Error bounds on the quadrupole moment Θ_xx of the phenothiazine radical cation

The phenothiazine radical cation, C₁₂H₉NS⁺, has the SMILES c1ccc2c(c1)Nc1ccccc1S2 when neutral, whose order numbers its heavy atoms. It is held planar, with these (y, z) in Å and their images under y → −y: C1 (3.64, −0.71), C2 (3.77, 0.70), C3 (2.63, 1.49), C4 (1.35, 0.92), C5 (1.24, −0.50), C6 (2.39, −1.30), N7 (0, −1.10), S14 (0, 1.97). Hydrogens lie on the outer bisectors, with C–H = 1.09 Å and N–H = 1.01 Å. Ĥ is the Coulomb Hamiltonian of 15 π electrons (88 more are frozen) in 10 orbitals: π₁² π₂² π₃² π₄² π₅² π₆² π₇² π₈¹ of Hartree–Fock (ROHF) in 6-31G, and the lowest 2 of the 6 virtual π combinations closest to the STO-3G space. Its rounded integrals define a finite-basis problem, not the continuum one. Energies are in mEh, with totals counted from E(ROHF) = −911.166 Eh. The spin-averaged Fock levels are π₁ −772 (35% on N7), π₂ −673, π₃ −650 (34% on S14), π₄ −584, π₅ −514 (17% each on C6 and C9), π₆ −493 (16% each on C11 and C2), π₇ −464, π₈ −312 (26% on S14), π₉ 24 (16% each on C5 and C8) and π₁₀ 68 (17% each on C12 and C3). Percentages are uncertified weights of orbitals on atoms and, below, of vectors in excitations i → a of the ROHF determinant (only the largest are listed).

ψ is the lowest of 1650 ²B₁ states (in C₂v), and A is the quadrupole moment Θ_xx, ½Σq(3x² − r²) over all charges q, about the centre of nuclear charge (in ea₀²). Operators are projected on these states. Enclose ⟨A⟩ in ψ from the means E, a and standard deviations σ, Δ of Ĥ, A in trial states φ: configuration interaction truncated by excitation rank. A sharp floor under the second level may be used. Bounds are rounded outwards. Widths are taken from the printed bounds; other table entries, intermediate steps and diagnostics use unrounded values.

As an exception, ratios quoted in the text come from the printed numbers. Bounds on sin θ and the margin after ± are rounded up, and the worst-case cos θ down.

The one-electron matrix of A has the rounded eigenvalues 2.14, 2.34, 2.8, 4.69, 5.87, 13.76, 14.33, 18.72, 21.55, 24.19, and the nuclei and frozen electrons add −191.69. Filling the unrounded ones from either end with 8 up spins and 7 down spins gives A₋ = −81.1 ≤ A ≤ A₊ = 17.4. Shell by shell, ROHF gives −191.689 (nuclei and frozen electrons) + 2×3.424 (π₁) + 2×10.725 (π₂) + 2×5.063 (π₃) + 2×16.886 (π₄) + 2×12.590 (π₅) + 2×14.479 (π₆) + 2×13.293 (π₇) + 6.857 (π₈) ≈ −31.91. The determinant's Δ² = 2×6.27² (π₅ → π₉) + 2×6.04² (π₆ → π₁₀) + 5.24² (π₄ → π₈) + 2.02² (π₃ → π₈) + 2×1.31² (π₆ → π₉) + 2×1.20² (π₅ → π₁₀) + … ≈ 13.8², and its σ² = 149² is 14% π₅ π₆ → π₉ π₁₀, 8.5% π₆² → π₉² and 7.0% π₅² → π₁₀². The second ²B₁ level (94% π₇ → π₈), rounded down, is β = 62. A verified Cholesky factorization of Ĥ − β plus a rank-one term proves that only ψ lies below it (this step needs the whole matrix, and is not timed below).

Write ψ = φ cos θ + χ sin θ, with χ ⊥ φ. Any admixture of levels above β adds to the spread of φ's energy, so (Temple, Eckart) tan θ ≤ σ/(β − E), which for CISD is 33.28/(62 + 24.7): at worst, sin θ = 0.3584 and cos θ = 0.9335. If B ⪰ 0 has mean b in φ, Cauchy–Schwarz gives ⟨B⟩ ≥ ⟨ψ|B|φ⟩²/b ≥ (b cos θ − Δ sin θ)²/b for a positive bracket (Weinhold). Here a = −32.00 and Δ = 12.58. For B = A + 81.1 the bracket is 49.10×0.9335 − 12.58×0.3584 = 41.33, so ⟨A⟩ ≥ −81.1 + 41.33²/49.10 ≈ −46.4. For B = 17.4 − A the bracket is 49.40×0.9335 − 12.58×0.3584 = 41.61, so ⟨A⟩ ≤ 17.4 − 41.61²/49.40 ≈ −17.6. Without Δ, the bound a ± (A₊ − A₋) sin θ = −32.00 ± 35.3 is 2.5 times as wide.

The same steps for each trial state, with the milliseconds taken to find it, give:
φ | dimension | ms | E | σ | a | Δ | sin θ ≤ | lower | upper
ROHF | 1 | <0.1 | 0.0 | 149 | −31.91 | 13.8 | 0.924 | −80.4 | 16.7
CIS | 17 | 0.2 | −0.8 | 148 | −31.97 | 13.8 | 0.921 | −80.3 | 16.6
CISD | 190 | 2 | −24.7 | 33.3 | −32.00 | 12.6 | 0.359 | −46.4 | −17.6
CISDT | 740 | 34 | −25.2 | 20.7 | −32.03 | 12.5 | 0.231 | −40.2 | −23.9
CISDTQ | 1402 | 250 | −25.5 | 2.38 | −32.03 | 12.5 | 0.0272 | −32.8 | −31.3

Every interval contains the ROHF value, −31.91, so the direction of the correlation shift is not decided. ⟨A⟩ is negative, as CISD is the first to prove. The width at CISDTQ is 12 times 0.121, the distance from ROHF's −31.914 to the uncertified true −32.035.

Diagonalization (uncertified) gives E₀ = −25.50 and ⟨A⟩ = −32.035, and locates the slack. For some of the trial states, the table compares the bound on sin θ that an exact E₀ would allow with the true value, and then shows what the error χ is made of and how much it changes ⟨A⟩:
φ | E − E₀ | Eckart's √((E − E₀)/(β − E₀)) | true sin θ | χ | unsigned cosine of χ and (A − a)φ | linear term, sin 2θ ⟨χ, Aφ⟩ | ⟨A⟩ − a
CISD | 0.79 | 0.095 | 0.026 | 68% triples | 0.062 | −0.040 | −0.039
CISDT | 0.25 | 0.054 | 0.013 | 96% quadruples | 0.0024 | −0.00076 | −0.00041
CISDTQ | 0.0027 | 0.0056 | 0.0012 | 98% 5-fold excitations | 0.011 | −0.00032 | −0.00031

At CISDT, the bound on sin θ is 18 times the truth: it allows for an error only 87.5 above E₀, while the root-mean-square excitation is 1660. For CISDT, (A − a)φ is 95% singles and χ mainly quadruples, and taking the two as parallel overstates the linear term 420-fold.

With CISDTQ's sin θ ≤ 0.0272, other observables are bounded too:
observable | range | ROHF | a | Δ | lower | upper
occupation of π₉, the number of electrons in that orbital | [0, 2] | 0 | 0.030 | 0.205 | 0.019 | 0.043
spatial extent, Σr² over the 15 active electrons, about the centre of nuclear charge (in a₀²) | [314, 513] | 422.3 | 422.0 | 25.2 | 420.5 | 423.5